Anticommutation bounds for the XYZ model on a triangular bipyramid

With Pauli matrices X, Y, Z on 5 sites, H is the sum of
XᵢXⱼ + 2YᵢYⱼ + 3ZᵢZⱼ on i–j = 1–2, 1–3, 1–4, 1–5, 2–3, 2–4, 2–5, 3–4, 3–5
Bound its lowest eigenvalue E₀.

Bounds, including those on the stars' eigenvalues, are rounded outwards (lower ones down, upper ones up). Percentages come from the printed bounds.

The 27 terms alone give E₀ ≥ −9×1 − 9×2 − 9×3 = −54. If strings P anticommute in pairs, (Σ cP)² = Σ c². Split H into such groups, and add up their minima:
  X₁X₂ + 3Z₂Z₃ + 2Y₂Y₄ ≥ −√14
  2Y₁Y₂ + 3Z₁Z₃ + X₁X₅ ≥ −√14
  3Z₁Z₂ + X₁X₃ + 2Y₁Y₅ ≥ −√14
  2Y₁Y₃ + 3Z₁Z₄ + X₃X₄ ≥ −√14
  X₁X₄ + 3Z₂Z₄ + 2Y₃Y₄ ≥ −√14
  2Y₁Y₄ + X₂X₄ + 3Z₃Z₄ ≥ −√14
  3Z₁Z₅ + 2Y₂Y₅ + X₃X₅ ≥ −√14
  X₂X₃ + 3Z₂Z₅ + 2Y₃Y₅ ≥ −√14
  2Y₂Y₃ + X₂X₅ + 3Z₃Z₅ ≥ −√14
So E₀ ≥ −9×√14 ≥ −33.675.

Or split H into stars, each with half of each of one site's bonds. Their lowest eigenvalues are at least −6.947 for {1,2,3} and −5.606 for {4,5}, so E₀ ≥ −32.053.

From above, take a stabilizer state with X₁X₃ = Y₁Y₃ = Z₂Z₄ = Z₂Z₅ = −1. Then Z₁Z₃ = −X₁X₃·Y₁Y₃ = −1. The other 22 terms average 0, as each anticommutes with one of these (X₁X₂ with Y₁Y₃, Y₁Y₂ with X₁X₃, Z₁Z₂ with X₁X₃, X₁X₄ with Y₁Y₃, Y₁Y₄ with X₁X₃, Z₁Z₄ with X₁X₃, X₁X₅ with Y₁Y₃, Y₁Y₅ with X₁X₃, …). So E₀ ≤ −3×3 − 2 − 1 = −12.

Diagonalization certifies −14.22619 ≤ E₀ ≤ −14.22618. Relative to that upper bound, the groups are 137% off, the stars 125% and the stabilizer state 16%. A moment bound minimizes ⟨H⟩ requiring only ⟨O†O⟩ ≥ 0, for O in the span of 1 and:
  the 15 single Paulis (9 moments after symmetry): E₀ ≥ −21.001, 48% off
  the 27 terms, knowing only which anticommute (Lovász): E₀ ≥ −33.675, 137% off
  the terms, with their true products (24 moments): E₀ ≥ −16.390, 15% off
  + all strings on a site or bond (30 moments): E₀ ≥ −15.866, 12% off
  + products of touching terms (30 moments): E₀ ≥ −14.22619, <0.001% off
  + products of any two terms (30 moments, 0.5 s): E₀ ≥ −14.22619, <0.001% off

Uncertified means of each type of term:
term | Lovász | last relaxation | a ground state
XX | −0.267 | −0.233 | −0.233
YY | −0.535 | −0.247 | −0.247
ZZ | −0.802 | −0.284 | −0.284